Stretching zero-point energy of cyclobutanecarbonitrile

Consider the 7 bonds to hydrogen of cyclobutanecarbonitrile (SMILES N#CC1CCC1), in one puckered conformation, leaving out all other motion: 1 is C–H (1.102 Å, a = 1.96 Å⁻¹); 2 and 3 are C–H (1.100 Å, a = 1.94 Å⁻¹); 4 and 5 are C–H (1.100 Å, a = 1.94 Å⁻¹); 6 is C–H (1.101 Å, a = 1.95 Å⁻¹); 7 is C–H (1.100 Å, a = 1.94 Å⁻¹). With Δrᵢ a bond's extension and aᵢ its Morse parameter, let xᵢ = aᵢΔrᵢ ∈ ℝ, pᵢ = −i∂/∂xᵢ and yᵢ = 1 − exp(−xᵢ). Wilson's kinetic matrix and B3LYP/def2-SVP force constants, rounded and without couplings under 0.4%, give symmetric matrices g and f. In cm⁻¹, H = p·gp + y·fy, with

p·gp = 69.7p₁² + 68.2(p₂² + p₃² + p₄² + p₅² + p₇²) + 68.9p₆² − 3.4(p₂p₄ + p₃p₅ + p₆p₇),
y·fy = 34100y₁² + 35500(y₂² + y₃² + y₄² + y₅² + y₇²) + 34800y₆² + 400(y₂y₄ + y₃y₅) + 490y₆y₇.

Bound its lowest eigenvalue E. All claims are about this model, not about experiment.

Bounds, including any figure marked "at least", are rounded outwards (lower ones down, upper ones up); within lower bounds, ε and d·η/2 are rounded up, and the bonds' energies down. The percentages below come from the printed numbers.

Uncoupled, each bond would be a Morse oscillator with energy √(gᵢᵢfᵢᵢ) − gᵢᵢ/4, in all 1524.2527 + 2·1538.9384 + 2·1538.9384 + 1531.2323 + 1538.9384 = 10750.1770. Since |2gᵢⱼpᵢpⱼ| ≤ ε(gᵢᵢpᵢ² + gⱼⱼpⱼ²) for ε = |gᵢⱼ|/√(gᵢᵢgⱼⱼ), and likewise for f, paying for the cross terms leaves the shares (1, 0.975, 0.975, 0.975, 0.975, 0.975, 0.975) of the gᵢᵢ and (1, 0.994, 0.994, 0.994, 0.994, 0.993, 0.993) of the fᵢᵢ. So E ≥ 1524.25 + 2·1515.17 + 2·1515.17 + 1506.82 + 1514.4 = 10606.15, and with one quantum in bond 6 the next level is at least 13519.03.

Completing a square with any vector field F(x) gives p·gp ≥ div F − F·g⁻¹F. Take F = N(y − η) for a matrix N with diagonal d, so that div F = Σdᵢ(1 − yᵢ), and put η = f⁻¹d/2. What remains is a quadratic form, and

E ≥ tr N − d·η/2 whenever f − Nᵀg⁻¹N ⪰ 0.

For N = diag(1541.6, 1540.7, 1540.7, 1540.7, 1540.7, 1534.4, 1541.9) that matrix has the pivots 3.44, 673, 673, 8.80, 8.80, 608, 3.50, and E ≥ 10780.7 − 117.34. The choice N = √(gf) makes the matrix vanish. Its trace is half the sum of the harmonic frequencies 3075.4, 3081.6, 3081.6, 3083.4, 3132.7, 3141.6, 3141.6, which before their rounding is at least 10868.9586. It has d = (1541.68, 1555.81, 1555.81, 1555.81, 1555.81, 1548.26, 1555.79) and η = (0.0226, 0.0218, 0.0218, 0.0218, 0.0218, 0.0221, 0.0218), whose unrounded values give d·η/2 ≤ 119.2563.

From above, take the product of exp(−bᵢ(1 − mᵢ)xᵢ + bᵢyᵢ), with b = (22.12, 22.82, 22.82, 22.82, 22.82, 22.47, 22.82) and means ⟨y⟩ = m = (0.0226, 0.0218, 0.0218, 0.0218, 0.0218, 0.0221, 0.0218). Its energy is 5316.43 (kinetic) + 5314.98 (variances) + 119.38 (m·fm). Ritz's method multiplies it by polynomials in y. Each distance below is to the best opposite bound, 10749.710649 or 10749.710651, relative to the anharmonic correction 119.2563.

method | bound | distance | time
N diagonal | ≥ 10663.36 | 72% | 40 ms
N on bonds that meet (13 entries) | ≥ 10749.7023 | 0.0070% | 30 ms
N full (49 entries) | ≥ 10749.7023 | 0.0070% | 9 ms
degree 0 (1 function) | ≤ 10750.8 | 0.91% | 40 ms
degree 2 (36 functions) | ≤ 10749.727 | 0.014% | 50 ms
degree 4 (330 functions) | ≤ 10749.710667 | 1.5×10⁻⁵% | 70 ms
degree 6 (1716 functions) | ≤ 10749.710651 | 1.7×10⁻⁶% | 200 ms

Temple's inequality, with the variance 0.001247 at degree 6 and the next level's bound 13519.03, gives E ≥ 10749.710649. That beats the full N. So 10749.710649 ≤ E ≤ 10749.710651 for cyclobutanecarbonitrile, and the uncoupled value is too high by at least 0.46.

Forcing some entries of N to zero, and maximizing its trace again, shows what the 5 kinds of pair with the largest |NᵢⱼNⱼᵢ| are worth; the loss is the fall in the lower bound. Couplings are relative to the geometric mean of the diagonal, and the correlation of the y's is the Ritz state's.

pairs | bonds | in g | in f | correlation | loss
(2,4) (3,5) | C–H, C–H | −0.025 | 0.006 | −0.015 | 59
(6,7) | C–H, C–H | −0.025 | 0.007 | −0.016 | 27
(1,2) (1,3) | C–H, C–H | 0 | 0 | 0.000 | <0.3
(1,4) (1,5) | C–H, C–H | 0 | 0 | 0.000 | <0.3
(1,6) | C–H, C–H | 0 | 0 | 0.000 | <0.3

For other masses, recalculate the full N, and the Ritz value at degree 6 with b and m adapted to the new g. A deuteron on bond 1 makes g₁₁ = 37.6 and 10348.374 ≤ E ≤ 10348.384. A deuteron on bond 2 makes g₂₂ = 36.75 and 10343.576 ≤ E ≤ 10343.585. A deuteron on bond 4 makes g₄₄ = 36.75 and 10343.576 ≤ E ≤ 10343.585. A deuteron on bond 6 makes g₆₆ = 37.12 and 10345.537 ≤ E ≤ 10345.547. A deuteron on bond 7 makes g₇₇ = 36.75 and 10343.562 ≤ E ≤ 10343.572. In this model deuterium therefore prefers bond 7 (C–H), by at least 0.0040 cm⁻¹.

Gaps and ratios use the printed bounds unless stated. Intermediate decimals and uncertified values are each rounded from full precision. The final lower bound is from Temple's inequality.